The Neumann gap of an undecomino

· · A B ·
C D E F G
H I J K ·

With ∂ψ/∂n = 0 on the boundary of these 11 unit squares, the continuum −∇² has λ₁ = 0. Bound λ₂. Where does the comparison with a graph lose?

Bounds are rounded outwards (lower ones down, upper ones up). Widths come from the printed bounds.

Let m be the mean of ψ on a square. Over adjacent pairs, Σ(m − m′)² ≤ ∫|∇ψ|², and the variance within the squares is at most ∫|∇ψ|²/π². Adding the variances between and within them gives 1/λ₂ ≤ 1/a + 1/π², where a is the gap of the squares' graph Laplacian.

Dropping BF, HI, IJ and JK leaves a tree. Join every pair of squares by its path. By Cauchy–Schwarz, 11/a is at most the largest total length of the paths through one link.

link | smaller side | sizes | each side's summed distances to it | total length
DE | CDHI | 4, 7 | 4, 9 | 4×7 + 7×4 + 4×9 = 92
EF | FGK | 3, 8 | 2, 12 | 3×8 + 8×2 + 3×12 = 76
CD | CH | 2, 9 | 1, 17 | 2×9 + 9×1 + 2×17 = 61
AE | AB | 2, 9 | 1, 14 | 2×9 + 9×1 + 2×14 = 55
CH | H | 1, 10 | 0, 26 | 10 + 26 = 36
AB | B | 1, 10 | 0, 23 | 10 + 23 = 33
FG | G | 1, 10 | 0, 21 | 10 + 21 = 31
FK | K | 1, 10 | 0, 21 | 10 + 21 = 31
DI | I | 1, 10 | 0, 19 | 10 + 19 = 29
EJ | J | 1, 10 | 0, 16 | 10 + 16 = 26

So a ≥ 11/92 and λ₂ ≥ 0.118. The full Laplacian has the diagonal (2, 2, 2, 3, 4, 4, 1, 2, 3, 3, 2). With 0.397 taken off it, the pivots are 1.60, 0.979, 1.60, 1.98, 2.08, 1.29, −0.172, 0.903, 1.01, 3.64, 0.019. Only G's is negative, so a > 0.397 and λ₂ ≥ 0.381. From above, try a bilinear ψ with these corner values:

  ·   · −10 −12 −15   ·
 24  18   0 −11 −17 −21
 24  18   6  −7 −15 −21
 24  19   7  −5 −10   ·

Summed from A to K, ∫|∇ψ|² = (516 + 132 + 216 + 1440 + 1018 + 352 + 160 + 184 + 870 + 952 + 336)/6 = 3088/3, ∫ψ² = (2688 + 6870 + 15984 + 4680 + 832 + 5800 + 12400 + 16348 + 6060 + 478 + 3246)/36 = 37693/18 and ∫ψ = 1/4. Without its mean, ψ gives λ₂ ≤ 0.492. On triangles of diameter h, Crouzeix–Raviart elements with Liu's correction, and conforming linear ones, give these lower and upper bounds:

h | edges | lower | upper | width/upper | time
1 | 74 | 0.419 | 0.489 | 14% | 8 ms
1/2 | 280 | 0.439 | 0.465 | 5.6% | 10 ms
1/4 | 1088 | 0.4464 | 0.4557 | 2.0% | 30 ms
1/8 | 4288 | 0.4491 | 0.4527 | 0.80% | 0.2 s (also bounding λ₃ to λ₆)

Test each step on an accurate normalized trial state, of energy 0.4509 (uncertified). Its Σ(m − m′)² is 0.388, which is 86% of that energy. Its means carry 96.5% of the norm, and their Rayleigh quotient on the graph is 0.402, against a ≈ 0.397. The largest jumps in m are 0.30 at DE, 0.26 at IJ, 0.21 at CD and 0.21 at EF.